Contact forces on a line: energy bounds for AAABC with masses 1 : 1 : 2

Particles on a continuous line, at zero total momentum, have H = Σpᵢ²/2mᵢ − Σgᵢⱼ δ(xᵢ − xⱼ), with ħ = 1, masses m_A = 1, m_B = 1 and m_C = 2, and couplings g_AA = 1, g_AB = 4, g_AC = 1 and g_BC = 1. Like particles are bosons. Bound the bottom E of the spectrum of AAABC, and test its stability.

Bounds given as decimals are rounded outwards (lower ones down, upper ones up), and decimal values of ε down. Percentages come from the printed numbers.

Pairs. If the kinetic energy is shared out as Σaᵢⱼpᵢⱼ², with pᵢⱼ conjugate to xᵢ − xⱼ, each attractive pair contributes at least −g²/4a. With μ the reduced mass, the naive a = 1/(8μ) drops the pairs' overall motion, and Hall and Post's a = (mᵢ + mⱼ)/(2μΣm) does not. Their optimized version also mixes spectators' momenta into each pᵢⱼ (particles are numbered alphabetically). Percentages are gaps to the best upper bound, relative to its size.
The attractive pairs AA, AB, AC and BC get a = (1/4, 1/4, 3/16, 3/16) and E ≥ 3 × (−1) + 3 × (−16) + 3 × (−4/3) − 4/3 = −169/3 (155%), or a = (1/3, 1/3, 3/8, 3/8) and E ≥ 3 × (−3/4) + 3 × (−12) + 3 × (−2/3) − 2/3 = −491/12 (86%). With p₁₂ = (p₁ − p₂)/2, p₁₄ = (p₁ − p₄)/2 − (1/6)(p₂ + p₃) − (7/78)p₅, p₁₅ = (p₁ − p₅)/2 + (3/110)(p₂ + p₃) + (9/110)p₄ and p₄₅ = (p₄ − p₅)/2 + (1/6)(p₁ + p₂ + p₃), the shares can be a = (0.19741, 0.68957, 0.20342, 0.19523), rounded down, and E ≥ −26.17 (19%).

Orderings. Cut space into the orderings of the particles, and split each contact's g into shares y and y′ for the two orderings that meet there. In one ordering, give the particles numbers u that step up by y from left to right. Completing the squares |∂ᵢΨ + 2mᵢuᵢΨ|², with Σmu shifted to 0, absorbs those shares and leaves the energy ε = −2[Σmu² − (Σmu)²/Σm], so E ≥ min ε. One choice is y = g/2. Another is Barta's, 2mᵢuᵢ = −∂ᵢ ln ψ for ψ = exp(−Σκᵢⱼ|xᵢ − xⱼ|) with κ = μg, and then ε is ψ's local energy. Mirror images are counted together.
Here κ = 1/2 (AA), 2 (AB), 2/3 (AC) and 2/3 (BC).
ordering | ε for y = g/2 | 2mu from ψ | its ε
AAABC | −305/12 | −11/3, −8/3, −5/3, 16/3, 8/3 | −83/3
AAACB | −65/12 | −11/3, −8/3, −5/3, 4/3, 20/3 | −103/3
AABAC | −617/12 | −11/3, −8/3, 4/3, 7/3, 8/3 | −47/3
AABCA | −257/12 | −11/3, −8/3, 4/3, 4/3, 11/3 | −55/3
AACAB | −59/4 | −11/3, −8/3, 0, −1/3, 20/3 | −293/9
AACBA | −59/4 | −11/3, −8/3, 0, 8/3, 11/3 | −185/9
ABAAC | −485/12 | −11/3, −8/3, 4/3, 7/3, 8/3 | −47/3
ABACA | −113/3 | −11/3, −8/3, 4/3, 4/3, 11/3 | −55/3
ACAAB | −47/3 | −11/3, −4/3, −4/3, −1/3, 20/3 | −91/3
BAAAC | −209/12 | −20/3, 1/3, 4/3, 7/3, 8/3 | −83/3
Halving is limited by AABAC, where u = (0, 1/2, 5/2, 9/2, 5) and E ≥ −2[307/4 − (35/2)²/6] = −617/12 (133%). Barta's choice is limited by AAACB, and gives E ≥ −103/3 (56%).

Best shares. Maximizing min ε, with y + y′ ≥ g at each contact, is a convex problem, whose solution is rounded here. The last column compares its multipliers with the orderings' probabilities in the best one-term trial state, each rounded so that they add up to 1.
ordering | y | ε | probability
AAABC | 0.5, 0.5, 2.86, −1.22 | −22.45 | 0.103 / 0.099
AAACB | 0.5, 0.5, 0.98, 2.22 | −22.36 | 0.069 / 0.055
AABAC | 0.5, 1.94, 1.14, −0.5 | −22.40 | 0.116 / 0.139
AABCA | 0.5, 2.11, −0.1, 1.5 | −22.36 | 0.112 / 0.114
AACAB | 0.5, 1.06, 0.02, 2.75 | −22.46 | 0.084 / 0.066
AACBA | 0.5, 1.23, 1.1, 1.25 | −22.40 | 0.101 / 0.099
ABAAC | 1.07, 2.06, 0.5, −0.33 | −22.39 | 0.115 / 0.141
ABACA | 1.18, 1.89, −0.23, 1.33 | −22.41 | 0.113 / 0.116
ACAAB | 1.17, −0.06, 0.5, 2.82 | −22.36 | 0.093 / 0.077
BAAAC | 2.93, 0.5, 0.5, −0.17 | −22.41 | 0.094 / 0.094
So E ≥ −22.46, and with six decimals in y, E ≥ −22.40 (1.6%, 0.09 s).

Upper bounds. The state exp(−Σ c × gap between neighbours) is continuous if each rate c depends only on the two groups that the gap separates, and an ordering then has weight Π1/c, as does its mirror image.
Barta's ψ has c = 11/3 (A|AABC), 20/3 (B|AAAC), 8/3 (C|AAAB), 19/3 (AA|ABC), 19/3 (AB|AAC), 5 (AC|AAB) and 8 (BC|AAA), and the weighted mean of its ε gives E ≤ −21.60. Rates (4, 6, 3.3, 6.6, 6.5, 5.6, 7.8) give −21.96, and a sum of six such terms gives −22.05 (5.9 s).

Result. The same method bounds the fragments, whose energies are the break-up thresholds. For the whole cluster, −22.40 ≤ E ≤ −22.05. The thresholds obey E(AAAB) ≥ −17.67, E(AABC) ≥ −12.73, E(AAB) + E(AC) ≥ −10.18 and E(ABC) + E(AA) ≥ −5.66, and the rest are no lower than the last, so AAABC is stable by at least 4.3.